The binding threshold of a well with an algebraic tail in five dimensions

(a) A particle in five dimensions has H = −∇² + V with V = gP and P = 1/(1 + r²)² − 2/(1 + r²)³ (ħ²/2m = 1). Enclose the coupling g* > 0 above which it has a negative level with angular momentum ℓ = 3.
(b) As in (a), with P = 1/(1 + r²)² − (5/2)/(1 + r²)³.
(c) As in (a), with P = 1/(1 + r²)² − 3/(1 + r²)³.

Bounds are rounded outwards (lower ones down, upper ones up). Gaps and percentages come from the rounded numbers as printed.

(a) Writing ψ = r³Yf(r), with Y a spherical harmonic, makes f a radial function in 11 dimensions, with ∇²f = f″ + 10f′/r and weight r¹⁰. Put y = 1/(1 + r²) ∈ (0, 1], so that y′ = −2ry², r² = 1/y − 1 and P = y² − 2y³. For real W(r), integrating ‖f′ + Wf‖² by parts gives H = A†A + U, with A = d/dr + W and U = V + div W − W², where div W = W′ + 10W/r. As A†A ≥ 0, H ≥ inf U, and a number lies under U if the difference can be written with no negative term. If U ≥ 0 at some g, nothing binds there or at any smaller g.

At g = 272, W = r(8y + 19y²) has
  div W = 72y + 149y² + 76y³ and W² = 64y + 240y² + 57y³ − 361y⁴
  U = 8y + 181y² − 525y³ + 361y⁴ = 361y²(y − 3/4)² + (33/2)y(y − 2/3)² + y(2/3 − y/16) ≥ 0
so g* ≥ 272.

Take f = φ = y¹¹. Averaging over the normalized φ², ⟨yⁿ⁺¹⟩/⟨yⁿ⟩ = (2n + 33)/(2(n + 22)), so ⟨y⟩ = 3/4, ⟨y²⟩ = 105/184 and ⟨y³⟩ = 1295/2944. Then
  kinetic = ⟨484y − 484y²⟩ = 363 − 12705/46 = 3993/46
  potential/g = ⟨y² − 2y³⟩ = 105/184 − 1295/1472 = −455/1472
so it binds once g > (3993/46)/(455/1472) = 127776/455, and g* ≤ 127776/455 < 280.9.

So 272.0 ≤ g* ≤ 280.9, a gap of 3.2% of g* itself. Numerically (uncertified) g* ≈ 280.05. On the same scale the lower bound misses it by 2.9%, and the upper by 0.30%.

(b) Put y = 1/(1 + r²) ∈ (0, 1], so that y′ = −2ry², r² = 1/y − 1 and P = y² − 5y³/2.

At g = 157, W = r(8y + 15y²) has
  div W = 72y + 121y² + 60y³ and W² = 64y + 176y² − 15y³ − 225y⁴
  U = 8y + 102y² − 635y³/2 + 225y⁴ = 225y²(y − 3/4)² + 20y(y − 3/5)² + y(4/5 − 9y/16) ≥ 0
so g* ≥ 157.

Take f = φ = y¹⁰. Averaging over the normalized φ², ⟨yⁿ⁺¹⟩/⟨yⁿ⟩ = (2n + 29)/(2(n + 20)), so ⟨y⟩ = 29/40, ⟨y²⟩ = 899/1680 and ⟨y³⟩ = 899/2240. Then
  kinetic = ⟨400y − 400y²⟩ = 290 − 4495/21 = 1595/21
  potential/g = ⟨y² − 5y³/2⟩ = 899/1680 − 899/896 = −899/1920
so it binds once g > (1595/21)/(899/1920) = 35200/217, and g* ≤ 35200/217 < 162.22.

So 157.00 ≤ g* ≤ 162.22, a gap of 3.2% of g* itself. Numerically (uncertified) g* ≈ 161.510. On the same scale the lower bound misses it by 2.8%, and the upper by 0.44%.

(c) Put y = 1/(1 + r²) ∈ (0, 1], so that y′ = −2ry², r² = 1/y − 1 and P = y² − 3y³.

At g = 109, W = r(8y + 13y²) has
  div W = 72y + 107y² + 52y³ and W² = 64y + 144y² − 39y³ − 169y⁴
  U = 8y + 72y² − 236y³ + 169y⁴ = 169y²(y − 3/4)² + (35/2)y(y − 2/3)² + 2y/9 + 13y²/48 ≥ 0
so g* ≥ 109.

Take f = φ = y⁹. Averaging over the normalized φ², ⟨yⁿ⁺¹⟩/⟨yⁿ⟩ = (2n + 25)/(2(n + 18)), so ⟨y⟩ = 25/36, ⟨y²⟩ = 75/152 and ⟨y³⟩ = 435/1216. Then
  kinetic = ⟨324y − 324y²⟩ = 225 − 6075/38 = 2475/38
  potential/g = ⟨y² − 3y³⟩ = 75/152 − 1305/1216 = −705/1216
so it binds once g > (2475/38)/(705/1216) = 5280/47, and g* ≤ 5280/47 < 112.35.

So 109.00 ≤ g* ≤ 112.35, a gap of 3.0% of g* itself. Numerically (uncertified) g* ≈ 111.923. On the same scale the lower bound misses it by 2.6%, and the upper by 0.38%.